Four electrons in a triple well, in one dimension

Four electrons (ħ = m = 1) move in the continuum on the whole line, in the potential v(x) = −5/cosh²(x + 2.25) − 5.5/cosh²(x − 0.25) − 5.5/cosh²(x − 2.25). They have the softened Coulomb repulsion w(r) = 0.5/√(r² + 0.25). E is the lowest singlet, and E′ the lowest triplet.

Bounds, including those on v, orbital energies and Onsager's cost, are rounded outwards (lower ones down, upper ones up). Gaps and the percentage recovered come from the printed numbers.

Cutting the line at ±7 with Neumann conditions can only lower E, and v ≥ −0.002 outside. With one, two, three or four electrons out there, their repulsion dropped and the rest bounded as below, the energy is at least −13.335 − 0.002 = −13.337, −9.640 − 2 × 0.002 = −9.644, −5.079 − 3 × 0.002 = −5.085 or −4 × 0.002 = −0.008. So a lower bound for |x| < 7 holds on the whole line, up to −13.337.

Inside the cuts, orbitals 1 to 4 have energies of at least −5.079, −4.462, −3.903, −2.892. Dropping w gives E ≥ −2 × 5.079 − 2 × 4.462 = −19.082.

Onsager: w is positive definite, so the four electrons with countercharges 0.7, 1.4 and 1.3 at −2.25, 0.25 and 2.25 have energy ≥ 0, self-terms included. In place of their repulsion, v gains 0.7w(|x + 2.25|) + 1.4w(|x − 0.25|) + 1.3w(|x − 2.25|), at a cost of ½(4 + 0.7² + 1.4² + 1.3²)w(0) + 1.82w(2) + 0.98w(2.5) + 0.91w(4.5) ≤ 4.805. The new levels inside the cuts give E ≥ −2 × 3.554 − 2 × 2.996 − 4.805 = −17.905, recovering 50% of w's effect (about 2.35).

A preliminary trial state gives E ≤ −16.73. Bazley's inequality w ≥ P[P(w + c)⁻¹P]⁻¹P − c holds for any projection P and shift c > 0. If P keeps the orbital products with energy under the cutoff −16.73 + 6c, all others stay at or above −16.73, and a finite matrix gives the bound. Projected singly, the pairs in the orbitals (1,1,2,2), even or odd under exchange, would trade means for harmonic means:
pair | number | ⟨w⟩ | 1/⟨1/(w + 0.2)⟩ − 0.2
(1,1) even | 1 | 0.558 | 0.471
(1,2) odd | 3 | 0.486 − 0.178 ≈ 0.308 | 0.282
(1,2) even | 1 | 0.486 + 0.178 ≈ 0.664 | 0.586
(2,2) even | 1 | 0.496 | 0.381
First order is about −19.082 + 0.558 + 3 × 0.308 + 0.664 + 0.496 ≈ −16.440. The cutoff −15.53 keeps 18 singlets and gives −16.784. The best trial state's main configurations in the first eight orbitals have these uncertified weights.
orbitals | energy | in that matrix's lowest state | in the best trial state
(1,1,2,3) | −2 × 5.079 − 4.462 − 3.903 = −18.523 | 0.6800 | 0.7095
(1,1,2,2) | −2 × 5.079 − 2 × 4.462 = −19.082 | 0.2987 | 0.2651
(1,2,2,3) | −5.079 − 2 × 4.462 − 3.903 = −17.906 | 0.0093 | 0.0096
(1,1,2,4) | −2 × 5.079 − 4.462 − 2.892 = −17.512 | 0.0048 | 0.0051
(1,2,3,4) | −5.079 − 4.462 − 3.903 − 2.892 = −16.336 | 0.0029 | 0.0038
(1,2,2,4) | −5.079 − 2 × 4.462 − 2.892 = −16.895 | 0.0016 | 0.0016
(1,1,3,4) | −2 × 5.079 − 3.903 − 2.892 = −16.953 | 0.0009 | 0.0008
all others | – | 0.0018 | 0.0045

Rayleigh–Ritz with walls at ±7 gives upper bounds, and gaps are relative to w's effect, 2.35.
c | cutoff | Neumann states | lower | upper | gap | time
0.2 | −15.53 | 18 | −16.784 | −16.722 | 2.6% | 30 ms
0.5 | −13.73 | 56 | −16.751 | −16.728 | 0.98% | 50 ms
1 | −10.73 | 235 | −16.7375 | −16.7306 | 0.29% | 90 ms
1.5 | −7.73 | 716 | −16.7340 | −16.7312 | 0.12% | 0.30 s
So −16.7340 ≤ E ≤ −16.7312. The trial state has ⟨Σw⟩ ≈ 1.90 and largest natural occupations 1.995, 1.673, 0.327, 0.004, with 0.89, 1.58 and 1.53 electrons nearest to x = −2.25, 0.25 and 2.25.

The same method encloses the other states.
state | bound without w (inside the cuts) | main orbitals and weight | lower | upper | minus E
lowest triplet | −18.523 | (1,1,2,3), 98% | −16.6759 | −16.6732 | [0.0553, 0.0608]
lowest quintet | −16.336 | (1,2,3,4), 99% | −14.78844 | −14.78744 | [1.94276, 1.94656]
The ratio of the quintet's excitation energy to the triplet's lies in [31.9, 35.2].

Other repulsions give:
w | E | E′ − E
0.05/√(r² + 0.25) | [−18.81695, −18.81682] | [0.48414, 0.48435]
0.125/√(r² + 0.25) | [−18.42752, −18.42693] | [0.37515, 0.37606]
0.25/√(r² + 0.25) | [−17.7997, −17.7979] | [0.20972, 0.21253]
0.75/√(r² + 0.25) | [−15.8218, −15.8127] | [0.0271, 0.0455]